Be₂⁷⁺ at a bond length of 1.5, lowest δg state: from a local energy fitted at a few configurations to a proof

An electron moves around two fixed nuclei on the z axis: A, of charge 4, at z = −0.75, and B, of charge 4, at z = 0.75. Its distances are a from A and b from B. E is the lowest level with angular momentum 2 about the z axis. In atomic units, without the constant Coulomb energy between A and B,
  H = −∇²/2 + V, with V = −4/a − 4/b.
A large variational calculation gives E ≈ −2.82216 (computed), and the continuum for this symmetry starts at 0. The task is to prove a lower bound without a basis set.

The configurations are |a − b| ≤ 1.5 ≤ a + b. Let c = (a² + b² − 2.25)/(2ab), the cosine of the angle between the directions to A and B. The lowest state is unique and has no nodes beyond those that its symmetry forces, so it is χ times a function of a and b that is symmetric in a and b, where χ = (x + iy)². As ∇²χ = 0, ∇²(χf) = χΔf, where Δf = ∇²f + 2∇χ·∇f/χ. Then
  |∇a|² = 1, |∇b|² = 1, ∇a·∇b = c, Δa = 6/a, Δb = 6/b.

The local energy of φ = χ exp(−S) is
  W = Hφ/φ = V + ΔS/2 − |∇S|²/2.
For any state ψ of this form, integration by parts gives ⟨ψ|H − W|ψ⟩ = ∫|∇ψ − ψ∇φ/φ|²/2 ≥ 0, so E ≥ inf W (Barta's inequality). Here S must be finite inside the region. It may have cusps, but no kink across a surface, which would add a delta function to W. It is easy to choose the coefficients that maximize the lowest W on a sample of configurations, but that proves nothing, since the optimum tends to push W down wherever it is not sampled. So minimize W numerically to find a counterexample, a simple configuration where W is lower, add it to the sample, and optimize again. The coefficients are rounded one at a time, optimizing the rest again. Rounding can lower W a little. The final bound is a round number just below inf W, and its gap to E comes from the printed numbers. Where W can diverge, the constraint is that its leading coefficient is not negative. Limits are for ε → 0⁺.

Take S = α(a + b) + β(a − b)⁴ + γ ln(a² + b²) + δ(a − b)⁶, for which
  ∂S/∂a = α + 4β(a − b)³ + 6δ(a − b)⁵ + 2γa/(a² + b²),
  ∂S/∂b = α − 4β(a − b)³ − 6δ(a − b)⁵ + 2γb/(a² + b²),
  ΔS = 6α/a + 24β(a − b)³/a + 36δ(a − b)⁵/a + 6α/b − 24β(a − b)³/b − 36δ(a − b)⁵/b + 24β(a − b)² + 60δ(a − b)⁴ − 24βc(a − b)² − 60δc(a − b)⁴ + 28γ/(a² + b²) − 4γa²/(a² + b²)² − 4γb²/(a² + b²)² − 8γabc/(a² + b²)².
The last three terms of S were picked by scanning about 16 simple ones, with constants sized from the variational wave function. That scan already optimized S over all configurations, and proved E ≥ −2.906 with
  S = 1.2(a + b) − 0.063(a − b)⁴ − 0.13 ln(a² + b²) + 0.013(a − b)⁶.
Here the coefficients are found again from a sample, and the known optimum's gap to E sets how finely to round, and when to stop.

Begin with a sample of typical configurations, drawn at random from the variational wave function and moved to the nearest points of a coarse grid:
  a = 2.25, b = 1.25 (on the side of B): W ≈ −4.978 + 3.733α − 1.6β + 1.612γ + 0.2667δ − (1.333α + 0.7044γ)² − (1.886β + 0.07116γ + 2.828δ)²
  a = 1.75, b = 1.75 (in the midplane): W ≈ −4.571 + 3.429α + 1.753γ − (1.278α + 0.7301γ)²
  a = 2, b = 1.5 (on the side of B): W ≈ −4.667 + 3.5α + 0.75β + 1.715γ + 0.5313δ − (1.291α + 0.723γ)² − (0.2887β + 0.04619γ + 0.1083δ)²
  a = 2.4, b = 1.1 (on the side of B): W ≈ −5.303 + 3.9773α − 10.831β + 1.5273γ − 23.822δ − (1.3762α + 0.69106γ)² − (2.862β + 0.060742γ + 7.2551δ)²
  a = 3, b = 2.5 (on the side of B): W ≈ −2.9333 + 2.2α + 0.3β + 0.67509γ + 0.2125δ − (1.3663α + 0.49275γ)² − (0.18257β + 0.011972γ + 0.068465δ)²

Round 1. The best coefficients for the sample are about δ = −0.061, γ = −2.7, β = 0.17 and α = 2.14, and the lowest W in it is then −2.549. That is above the computed E, so W must be lower somewhere else.
A counterexample is a = 0.75, b = 0.75 (between A and B, in the midplane), where
  W = 8α + 112γ/9 − 32/3.
With these coefficients that is −27.1. Add it to the sample.

Round 2. The best coefficients for the sample are about δ = 0.023, γ = −0.13, β = −0.081 and α = 1.18, and the lowest W in it is then −2.852.
A counterexample is a = 1.5 + ε, b = ε (at B), where
  εW → 3α − 81β/2 − 2187δ/16 − 4.
With these coefficients that is −0.32, so W → −∞. Add it to the sample.

Round 3. The best coefficients for the sample are about δ = 0.021, γ = −0.136, β = −0.082 and α = 1.1882, and the lowest W in it is then −2.854.
A counterexample is a = 1.6, b = 0.1 (on the axis, on the side of B), where
  W ≈ −42.5 + 31.875α − 379.688β + 4.57236γ − 1281.45δ − (1.41421α + 0.935472γ)².
With these coefficients that is −3.436. Add it to the sample.

Round 4. The best coefficients for the sample are about δ = 0.02, γ = −0.13, β = −0.081 and α = 1.18, and the lowest W in it is then −2.854.
A counterexample is a = 1, b = 0.5 (between A and B, on the side of B), where
  W ≈ −12 + 9α + 4.5β + 10.88γ + 3.188δ − (0.7071β + 0.5657γ + 0.2652δ)².
With these coefficients that is −3.111. Add it to the sample.

Round 5. The best coefficients for the sample are about δ = 0.02, γ = −0.107, β = −0.082 and α = 1.18, and the lowest W in it is then −2.863.
A counterexample is a = 2, b = 0.5 (on the axis, on the side of B), where
  W ≈ −10 + 7.5α − 60.75β + 2.6021γ − 205.03δ − (1.4142α + 0.83189γ)².
With these coefficients that is −3.043. Add it to the sample.

Round 6. The best coefficients for the sample are about δ = 0.019, γ = −0.1, β = −0.083 and α = 1.172, and the lowest W in it is then −2.865.
A counterexample is a = 1.3, b = 0.6 (on the side of B), where
  W ≈ −9.744 + 7.308α + 2.94β + 5.949γ + 5.411δ − (0.9337α + 0.8654γ)² − (1.457β + 0.3627γ + 1.071δ)².
With these coefficients that is −2.949. Add it to the sample.

Round 7. The best coefficients for the sample are about δ = 0.0195, γ = −0.086, β = −0.084 and α = 1.176, and the lowest W in it is then −2.873.
A counterexample is a = 2.5, b = 1 (on the axis, on the side of B), where
  W ≈ −5.6 + 4.2α − 24.3β + 1.4649γ − 82.013δ − (1.4142α + 0.68272γ)².
With these coefficients that is −2.919. Add it to the sample.

Round 8. The best coefficients for the sample are about δ = 0.019, γ = −0.085, β = −0.085 and α = 1.176, and the lowest W in it is then −2.874.
A counterexample is a = 1.9, b = 1.1 (on the side of B), where
  W ≈ −5.7416 + 4.3062α + 0.60632β + 2.2684γ + 2.4752δ − (1.2708α + 0.79093γ)² − (1.271β + 0.10301γ + 1.2202δ)².
With these coefficients that is −2.920. Add it to the sample.

Round 9. The best coefficients for the sample are about δ = 0.011, γ = −0.146, β = −0.056 and α = 1.214, and the lowest W in it is then −2.894.
A counterexample is a = 1/ε + 1.5, b = 1/ε (far away, on the axis, on the side of B), where
  W → −2α².
With these coefficients that is −2.948. Add it to the sample.

Round 10. The best coefficients for the sample are about δ = 0.011, γ = −0.13, β = −0.056 and α = 1.204, and the lowest W in it is then −2.900.
A counterexample is a = 3.5, b = 2 (on the axis, on the side of B), where
  W ≈ −3.1429 + 2.3571α − 8.6786β + 0.63243γ − 29.29δ − (1.4142α + 0.47866γ)².
With these coefficients that is −2.914. Add it to the sample.

Round 11. The best coefficients for the sample are about δ = 0.0093, γ = −0.14, β = −0.051 and α = 1.204, and the lowest W in it is then −2.901.
A counterexample is a = 1.05, b = 0.45 (between A and B, on the side of B), where
  W ≈ −12.6984 + 9.52381α + 5.34857β + 10.3052γ + 5.99863δ − (1.22188β + 0.650213γ + 0.659815δ)².
With these coefficients that is −2.913. Add it to the sample.

Round 12. The best coefficients for the sample are about δ = 0.0094, γ = −0.139, β = −0.051 and α = 1.204, and the lowest W in it is then −2.903.
No configuration is much lower now. With S = 1.204(a + b) − 0.051(a − b)⁴ − 0.139 ln(a² + b²) + 0.0094(a − b)⁶, the inequality W ≥ −2.91, with its denominators cleared, was verified rigorously for all configurations by Bernstein subdivision. That proves E ≥ −2.91, which leaves a gap of 0.088 to the computed E. This bound is worse than the −2.906 that the scan had already proved. Without rounding, the lowest W in the sample could reach −2.901 (computed). So no coefficients can give more than about that, and the rest of the gap needs more terms.